A particle in a polyomino of 16 squares with three partitions

· A B C D · ·
E F G H I J K
L M N O P · ·

A to P are unit squares. Walls of zero thickness stand between C and H, between E and L and between H and O. Bound the lowest eigenvalue λ of the continuum −∇² in the lettered region, with ψ = 0 on its walls. How much does λ rise when one square is removed?

Bounds, including those on each rise, are rounded outwards (lower ones down, upper ones up). Gaps and rises come from the printed bounds.

Enlarging the region lowers λ, so the enclosing 7×3 box gives λ ≥ π²(1/49 + 1/9) ≥ 1.298. Rounding it into a disc of the same area 16 also lowers it (Faber–Krahn), so λ ≥ 2.4048²π/16 ≥ 1.135. Along a wall-to-wall chord of length ℓ, the kinetic energy is at least π²/ℓ² per unit probability. Summed over the axis-parallel chords through a point, 1/ℓ² is 1/49 + 1/9 = 58/441 in F, G and I; 1/25 + 1/9 = 34/225 in M, N and P; 1/16 + 1/9 = 25/144 in A, B and D; 1/49 + 1 = 50/49 in E, H, J and K; 1/25 + 1 = 26/25 in L and O; 1/16 + 1 = 17/16 in C. So λ ≥ 58π²/441 ≥ 1.298.

The inscribed 2×3 rectangle ABFGMN gives λ ≤ 13π²/36 ≤ 3.565. A better trial state mixes the normalized ground states of four rectangles, each extended by zero: u₁ on ABFGMN (2×3, level 3.565), u₂ on EFGHIJK (7×1, level 10.08), u₃ on LMNOP (5×1, level 10.27) and u₄ on ABCD (4×1, level 10.49). Where they overlap, (∫uᵢuⱼ, ∫∇uᵢ·∇uⱼ) is (0.373, 0.486) for u₁u₂; (0.264, 0.394) for u₁u₃; (0.214, 0.369) for u₁u₄. These are rounded to the safe side, and ψ = 20u₁ + 2u₂ + u₃ + u₄ has ∫ψ² ≥ 454.96 and ∫|∇ψ|² ≤ 1556.48, so λ ≤ 3.422.

Hersch's method gives each shared edge its own number p, and adds p∫ψ² over that edge to the energy on one side and −p∫ψ² on the other, which changes nothing in total. Each square then separates into intervals with these Robin coefficients at their ends (∞ at walls), and λ is at least the lowest square's level. The table gives each interval's two coefficients and its ground state, with rounded constants and coordinates measured within the square, and adds up the exact levels, each rounded down.

square | x ends: ground state | y ends: ground state | level ≥
A | (∞, 0): sin(πx/2) | (−1, ∞): (1−y) | 2.467
B | (0, 2.7): cos(1.16x) | (−0.6, ∞): sin(1.05(1−y)) | 1.354 + 1.108 = 2.462
C | (−2.7, 0.2): cosh(2.72(1−x) + 0.074) | (∞, ∞): sin(πy) | −7.400 + 9.869 = 2.469
D | (−0.2, ∞): sin(1.43(1−x)) | (−0.8, ∞): sin(0.759(1−y)) | 2.050 + 0.576 = 2.626
E | (∞, −2.7): sinh(2.67x) | (∞, ∞): sin(πy) | −7.153 + 9.869 = 2.716
F | (2.7, −0.1): sin(1.09x + 0.39) | (0.5, 1): cos(1.14y − 0.41) | 1.198 + 1.291 = 2.489
G | (0.1, 2.7): sin(1.23(1−x) + 0.43) | (0.5, 0.6): cos(1.00y − 0.46) | 1.502 + 1.004 = 2.506
H | (−2.7, 0.2): cosh(2.72(1−x) + 0.074) | (∞, ∞): sin(πy) | −7.400 + 9.869 = 2.469
I | (−0.2, 2.7): sin(1.02(1−x) + 0.36) | (0.9, 0.8): cos(1.22y − 0.64) | 1.033 + 1.482 = 2.515
J | (−2.7, 2.7): exp(−2.7x) | (∞, ∞): sin(πy) | −7.290 + 9.869 = 2.579
K | (−2.7, ∞): sinh(2.67(1−x)) | (∞, ∞): sin(πy) | −7.153 + 9.869 = 2.716
L | (∞, −2.7): sinh(2.67x) | (∞, ∞): sin(πy) | −7.153 + 9.869 = 2.716
M | (2.7, 0): cos(1.16(1−x)) | (∞, −0.5): sin(1.17y) | 1.354 + 1.358 = 2.712
N | (0, 2.6): cos(1.15x) | (∞, −0.5): sin(1.17y) | 1.330 + 1.358 = 2.688
O | (−2.6, 0.1): cosh(2.63(1−x) + 0.038) | (∞, ∞): sin(πy) | −6.893 + 9.869 = 2.976
P | (−0.1, ∞): sin(1.50(1−x)) | (∞, −0.9): sin(0.542y) | 2.263 + 0.294 = 2.557

Hence λ ≥ 2.462, set by B. Subdividing tightens this. Each row below uses the optimal p on its grid for the lower bound, and Rayleigh–Ritz with piecewise biquadratic functions for the upper one. Graded parts grow as 1:3:5:… from both ends.

parts per side | numbers p | functions | lower | upper | gap/upper | time
1 | 19 | 37 | 2.542 | 2.929 | 13% | 8 ms
2 equal | 102 | 203 | 2.576 | 2.859 | 9.9% | 20 ms
4 equal | 460 | 919 | 2.661 | 2.822 | 5.7% | 50 ms
8 equal | 1944 | 3887 | 2.717 | 2.804 | 3.1% | 0.2 s
8 graded | 1944 | 3887 | 2.755 | 2.791 | 1.3% | 0.3 s
16 graded | 7984 | 15967 | 2.776 | 2.788 | 0.43% | 0.9 s

The certificate's 2.462 closes 78% of the gap between the chords' 1.298 and the upper bound 2.788.

Removing a square can only raise λ. The same method encloses the new level, here for seven of the squares, favouring the well-occupied ones, beside the (uncertified) probability that each held before. Rises are measured from [2.776, 2.788].

removed | probability | lower | upper | rise
A | 7.4% | 3.733 | 3.761 | 33% to 36%
C | 0.2% | 2.849 | 2.865 | 2.1% to 3.3%
E | 0.8% | 2.996 | 3.012 | 7.4% to 8.6%
F, which cuts off E | 29% | 5.842 | 5.911 | 109% to 113%
G | 31% | 5.949 | 6.016 | 113% to 117%
M, which cuts off L | 10% | 3.886 | 3.911 | 39% to 41%
N | 10% | 3.927 | 3.950 | 40% to 43%